Moment hierarchy for a compass-type model on a partly bond-decorated square-octagon lattice, K = (1, 1)

Spins 1/2 with Pauli matrices σ = (X, Y, Z) sit on the infinite square-octagon lattice with an extra site on each bond of one kind. Its 2D cell has eight sites (A1 to A4, B1 to B4), and A4(0,−1) is A4 shifted by (0,−1) cells. Each cell's ten bonds form two symmetry classes:
class 1, K₁ = 1: x-bonds A1–B1, A2–B3, A3–B2, A4–B4; y-bonds A1–B2, A2–B1, A3–B4, A4–B3 (making octagons)
class 2, K₂ = 1: z-bonds A1–A4(0,−1), A2–A3(−1,0) (original bonds, making dimers)
H = Σ K σᵞᵢσᵞⱼ counts each bond once. Here γ is the bond's own axis. Bound the ground-state energy per site, e.

Bounds and proved ranges are rounded outwards (lower ends down, upper ends up), and a tiny safety margin can shift even round values. Gaps and percentages come from the printed numbers.

Let k₁, k₂ be the means of ⟨σᵞσᵞ⟩ over each class. Then e = k₁ + 0.25 k₂. A symmetry that permutes the bonds' axes permutes X, Y and Z with them, by a rotation that includes time reversal if the permutation is odd. Squares give a first bound. Products are symmetrized, so that anticommuting strings cancel, and a string outside H is bounded by ±1.
Call A1 site 0 and B1, B2, A4(0,−1) sites 1 to 3, with T₁ = X₀X₁+Y₀Y₂ and T₂ = Z₀Z₃. For V = 1.5 + T₁ + 0.5 T₂,
  0 ≤ V² = 2.25 + 3T₁ + 1.5 T₂ + T₁² + T₁T₂ + 0.25 T₂².
On average T₁ = 2k₁, T₂ = k₂, T₁² = 2, T₁T₂ = 0 and T₂² = 1, so 6k₁ + 1.5 k₂ ≥ −4.5.
Multiplying by 1/6 gives e ≥ −0.7500.

Any state bounds e from above. These repeat a unit along the given cell vectors, perhaps with commuting or disjoint gates on top, so that interval arithmetic can evaluate them on the infinite lattice.
optimized unit | repeated by | e ≤
eight unentangled spins | (1,0) (0,1) | −0.5 + 10⁻⁶
eight spins with 10 commuting gates exp(−iθSᶻSᶻ), one a bond, in local axes | (1,0) (0,1) | −0.6712
one 16-site cluster | (1,1) (1,−1) | −0.6673
one 16-site cluster joined by three 4-site gates | (1,0) (0,2) | −0.7011

The matrix ⟨P†Q⟩ over any list of operators is positive semidefinite in every state. A ground state averaged over symmetries keeps its energy, so entries can be equated under translations and 8 point operations, and many vanish or coincide by spin symmetries and time reversal. Optimizing over the remaining entries, or moments, is a semidefinite program, whose dual certificate is verified in interval arithmetic. Lists are centred on A1 and B1, with 1 included, and reach is the sum of an operator's sites' distances from the centre, in bonds. For example, with A1, B1, B2, A4(0,−1) as sites 0 to 3, the matrix's real part includes
P \ Q | X₀ | X₁ | iY₀Z₃ | iZ₀Y₂
X₀ | 1 | k₁ | −k₂ | k₁
X₁ | k₁ | 1 | 0 | 0
iY₀Z₃ | −k₂ | 0 | 1 | 0
iZ₀Y₂ | k₁ | 0 | 0 | 1

rung | operators added (how many at each centre) | moments | e ≥ | relative gap to −0.7011 | uncertified k₁, k₂ | seconds
1 | X, Y, Z to reach 1 (12+9); H's own bond strings to reach 1 (3+2) | 2 | −0.7501 | 7.0% | −0.67, −0.33 | <0.1
2 | X, Y, Z to reach 8 (234+231); H's own bond strings to reach 15 (87+86) | 232 | −0.7501 | 7.0% | −0.67, −0.33 | 0.3
3 | other Pauli strings on bonds to reach 15 (696+688) | 236 | −0.7501 | 7.0% | −0.67, −0.33 | 0.3
4 | products of spins two steps apart to reach 14 (1098+1071) | 239 | −0.7501 | 7.0% | −0.67, −0.33 | 0.3
5 | three-spin products to reach 23 (3402+3429) | 767 | −0.7106 | 1.4% | −0.61, −0.41 | 3
Three-spin products live on connected triples.

Starting from rung 5's −0.7106, each group of operators is either dropped or extended by one shell:
operators | e ≥ if dropped | next reach (how many) | moments | e ≥ if extended
X, Y, Z | −0.7106 | not run | – | –
H's own bond strings | −0.7163 | not run | – | –
other Pauli strings on bonds | −0.7106 | not run | – | –
products of spins two steps apart | −0.7106 | not run | – | –
three-spin products | −0.7501 | not run | – | –
Dropping three-spin products costs most, 0.0395 or 416% of that rung's gap.

Rung 5 raises the −0.7500 worked out above to −0.7106, with a separate certificate that isn't printed. So −0.7106 ≤ e ≤ −0.7011, which is 0.2011 to 0.2106 below the unentangled state's −0.5. Diagonalizing 16 sites with periods (1,1) (1,−1) gives an uncertified −0.7071. Minimizing and maximizing a mean under rung 5 and e ≤ −0.7011 bounds it too.
symmetry-averaged mean | rung 5, uncertified | best trial state | proved range
k₁ | −0.609 | −0.609 | −0.639 to −0.564
k₂ | −0.405 | −0.368 | −0.546 to −0.250

At other values of K₂, rung 5 and a state with commuting gates, its repeating unit and angles chosen afresh for each row, give these bounds, beside the rung's uncertified means:
K₂ | e ≥ | e ≤ | relative gap | k₁ | k₂
0.25 | −0.6580 | −0.6279 | 4.8% | −0.65 | −0.14
0.5 | −0.6699 | −0.6368 | 5.2% | −0.64 | −0.24
0.75 | −0.6876 | −0.6513 | 5.6% | −0.63 | −0.33
1.25 | −0.7381 | −0.6961 | 6.0% | −0.59 | −0.47
1.5 | −0.7695 | −0.7255 | 6.1% | −0.57 | −0.53
2 | −0.8421 | −0.7960 | 5.8% | −0.53 | −0.63